Adsorption–desorption dynamics of a lattice gas with excluded distances

Each site of an infinite chain is empty (0) or holds a particle (1). There may be no pair of particles at distance 3. A configuration's weight has a factor 1/3 for each particle and 2 for each pair of particles at distance 1. A particle leaves at rate 1, and an empty site fills at the rate new weight/old weight. Bound the generator's gap Δ in equilibrium.

All bounds are rounded outwards (lower ones down, upper ones up), and the certificate's g − Σa is rounded down. The percentage width comes from the printed bounds, as does the percentage after “at least”, which is rounded down.

Minus the generator is H = Σhᵢ, where hᵢ flips site i (the dot), and is a projector times the sum g of its two rates:
context | 0 → 1 | 1 → 0 | g
000·000 000·010 010·000 010·010 | 1/3 | 1 | 4/3
000·100 000·110 001·000 011·000 | 2/3 | 1 | 5/3
001·100 | 4/3 | 1 | 7/3
Elsewhere its value is forced.
The moves connect all fillings of 4 or more sites, so only constants are invariant.

Path coupling gives Δ ≥ κ if a one-site difference between two copies always heals faster, by κ, than it spreads. It spreads to a neighbour at the difference of that neighbour's two flip rates. The worst contexts, one for each net rate:
context | healing rate | spreading rates at offsets −3,−2,−1,1,2,3 | net
000000·000001 | 4/3 | 1/3, 0, 1/3, 1/3, 0, 0 | 1/3
000000·000000 | 4/3 | 1/3, 0, 1/3, 1/3, 0, 1/3 | 0
000000·010000 | 4/3 | 1/3, 0, 0, 2/3, 0, 2/3 | −1/3
000010·000100 | 4/3 | 2/3, 0, 2/3, 0, 0, 2/3 | −2/3
001010·010100 | 4/3 | 4/3, 0, 0, 0, 0, 4/3 | −4/3
So it fails.

On 2 free sites (in parentheses) between fixed ones, the nonzero blocks of H are
000(00,01,10,11)000: [[2,−1,−1,0], [−3,5,0,−2], [−3,0,5,−2], [0,−3,−3,6]]/3, characteristic polynomial x(3x − 5)(9x² − 39x + 34), eigenvalues 0, (13 − √33)/6, 5/3, (13 + √33)/6
000(00,10)001 (and 11 more with this spectrum): [[1,−1], [−3,3]]/3, eigenvalues 0, 4/3
000(00,01,10,11)100 (and 1 more with this spectrum): [[3,−2,−1,0], [−3,5,0,−2], [−3,0,7,−4], [0,−3,−3,6]]/3, eigenvalues 0, 4/3, 2, 11/3
000(00,01)110 (and 5 more with this spectrum): [[2,−2], [−3,3]]/3, eigenvalues 0, 5/3

On 3 free sites, the slowest blocks of H are
000(000,001,010,011,100,101,110,111)000: [[3,−1,−1,0,−1,0,0,0], [−3,6,0,−2,0,−1,0,0], [−3,0,7,−2,0,0,−2,0], [0,−3,−3,8,0,0,0,−2], [−3,0,0,0,6,−1,−2,0], [0,−3,0,0,−3,10,0,−4], [0,0,−3,0,−3,0,8,−2], [0,0,0,−3,0,−3,−3,9]]/3, characteristic polynomial x(3x² − 14x + 14)(81x⁵ − 1161x⁴ + 6282x³ − 15990x² + 19062x − 8468), eigenvalues 0, 1.16, (7 − √7)/3, 1.86, 2.69, …
000(000,010,100,110)001 (and 1 more with this spectrum): [[2,−1,−1,0], [−3,5,0,−2], [−3,0,5,−2], [0,−3,−3,6]]/3, characteristic polynomial x(3x − 5)(9x² − 39x + 34), eigenvalues 0, (13 − √33)/6, 5/3, (13 + √33)/6
000(000,001,100,101)010 (and 2 more with this spectrum): [[2,−1,−1,0], [−3,4,0,−1], [−3,0,4,−1], [0,−3,−3,6]]/3, eigenvalues 0, 4/3 (×2), 8/3
000(000,100)011 (and 14 more with this spectrum): [[1,−1], [−3,3]]/3, eigenvalues 0, 4/3

A short certificate, checked exactly, is M = 0.37{h₁,h₂} + 0.25{h₂,h₃} + 0.38{h₃,h₄} + 0.5{h₁,h₃} + 0.5{h₂,h₄} + {h₁,h₄} + ΣᵢΣ_P aᵢ(P) g(P) Pᵢ ≥ 0, where h = Σg(P) P, with one projector P for each context:
context | g | a₁, a₂, a₃, a₄ | g − Σa
000·000 | 4/3 | 0.44, 0.08, 0.08, 0.43 | 0.303
000·010 | 4/3 | 0.6, −0.1, 0.05, 0.48 | 0.303
000·100 | 5/3 | 0.42, 0.12, 0.15, 0.67 | 0.306
000·110 | 5/3 | 0.59, −0.05, 0.15, 0.67 | 0.306
001·000 | 5/3 | 0.67, 0.14, 0.1, 0.45 | 0.306
001·100 | 7/3 | 0.75, 0.25, 0.3, 0.73 | 0.303
010·000 | 4/3 | 0.45, 0.05, −0.1, 0.63 | 0.303
010·010 | 4/3 | 0.6, 0, −0.05, 0.48 | 0.303
011·000 | 5/3 | 0.7, 0.15, −0.04, 0.55 | 0.306
The anticommutators have total weight 1 at each distance up to 3, as in H², and farther terms commute and have products ≥ 0. So the translates of M add up to at most H² − 0.303H, and Δ ≥ 0.303.

The transfer matrix on 000, 001, 010, 011, 100, 101, 110, 111 is [[3,1,0,0,0,0,0,0], [0,0,3,2,0,0,0,0], [0,0,0,0,3,1,0,0], [0,0,0,0,0,0,3,2], [3,0,0,0,0,0,0,0], [0,0,3,0,0,0,0,0], [0,0,0,0,3,0,0,0], [0,0,0,0,0,0,3,0]]/3. From 81x⁸ − 81x⁷ − 27x⁶ + 27x⁵ − 27x⁴ − 18x³ − 12x² + 6x + 4 = 0 its top eigenvalue is 1.304, with left vector (1, 0.2557, 0.2440, 0.1308, 0.3035, 0.06240, 0.1516, 0.06688) and right (1, 0.9106, 0.7321, 0.6824, 0.7671, 0.5616, 0.5885, 0.4515). Unrounded, these give P(0000) = 0.406, P(0001) = 0.123, P(0010) = 0.0761, P(0011) = 0.0473, P(0100) = 0.0761, P(0101) = 0.0186, P(0110) = 0.0313, P(0111) = 0.0160, P(1000) = 0.123, P(1010) = 0.0186, P(1100) = 0.0473, P(1110) = 0.0160, which add up to 1 before rounding.

Upper bounds. A test function Σₓe^(ikx)uₓ gives Δ ≤ f/S, its Dirichlet form over its variance, per site. Below, [w] is 1 where the string w occurs and 0 elsewhere. For u = [0] at k = π/3, f sums probability × rate × |change|² over one direction of each move that contributes: (1→0) 0.205 × 1 × 1. S is the Fourier sum of the covariances at all distances, and both come from unrounded values. The best few distinct bounds from each length of string, with k the best multiple of π/2 or π/3 for each u:
u | mean | covariance at distance 0, 1, … | k | S | f | Δ ≤
[0] | 0.795 | 0.163, 0.0212, −0.00753 | π/3 | 0.323 | 0.205 | 0.635
[00] | 0.653 | 0.227, 0.103, −0.0201 | π/3 | 0.5486 | 0.3784 | 0.690
[01] | 0.142 | 0.122, −0.0201, −0.00157 | π/3 | 0.160 | 0.158 | 0.988
[000] | 0.530 | 0.249, 0.126, 0.0312 | π/3 | 0.4860 | 0.4323 | 0.890
[001] | 0.123 | 0.108, −0.0152, −0.0152 | π/3 | 0.1590 | 0.1568 | 0.987
[0001] | 0.123 | 0.108, −0.0152, −0.0152, −0.0152 | π/3 | 0.1590 | 0.1568 | 0.987
Optimizing u on 4, 5, 6, 7, 9 sites (4, 6, 9, 18, 50 parameters, 0.08 s) gives Δ ≤ 0.617, 0.615, 0.615, 0.606, 0.606 at k = 5π/16.

Lower bounds. Let εₘ be the least nonzero level of m consecutive terms with the worst fixed boundary. Terms more than 3 apart commute, so their products are ≥ 0, and ‖h‖ ≤ 7/3. Squaring the block and adding its translates, as Knabe did, then gives Δ ≥ (mεₘ − 3² × 7/3)/(m − 3), which no length below makes positive. More flexibly, a semidefinite program makes Σᵢⱼhᵢhⱼ/(m − |i − j|) − γΣhᵢ/m + Y⊗1 − 1⊗Y ≥ 0 on the block, where Y acts on the excited states of m − 1 terms, within each class of strings that they connect. Over all translates Y cancels and only distant products are missing, so H² ≥ γH and Δ ≥ γ.
m | largest matrix | εₘ ≥ | that boundary | unknowns in Y | γ | seconds
4 | 12 | 0.9629 | 000…000 | 109 | 0.386 | 0.2
5 | 18 | 0.8303 | 001…100 | 341 | 0.416 | 0.3
6 | 27 | 0.8105 | 000…000 | 974 | 0.422 | 0.8
7 | 45 | 0.8002 | 000…010 | 2660 | 0.581 | 5
8 | 75 | 0.7472 | 000…000 | 7198 | 0.591 | 64
9 | 125 | 0.7296 | 000…000 | – | not run | 0.2

What mattered at m = 6. Each version of that inequality is limited by a worst block state (uncertified), whose products at distance 0, 1, … add up to about the best γ, in units of its energy. With Y = 0 it has 13, 20, 17, 17, 20, 13% of its energy on successive terms (averaged over degenerate states), whereas Y forces equal shares.
version | % of its energy in the leading contexts | products by distance | γ
Y = 0 | 000·000: 25, 000·100: 17, 001·000: 17, 000·010: 10, the rest: 31 | 1.543, −0.244, 0.0002, −1.015, 0.003, ≈0 | 0.287
no products beyond distance 3 | 000·000: 36, 000·100: 12, 001·000: 12, 000·010: 10, the rest: 30 | 1.489, −0.177, 0.004, −0.909 | 0.406
full | 000·000: 35, 000·100: 12, 001·000: 12, 000·010: 10, the rest: 31 | 1.495, −0.173, 0.006, −0.911, 0.006, 0.0001 | 0.422

So 0.591 ≤ Δ ≤ 0.606, a width of 2.5% of the upper bound. The level ε₉ exceeds Δ by at least 20%.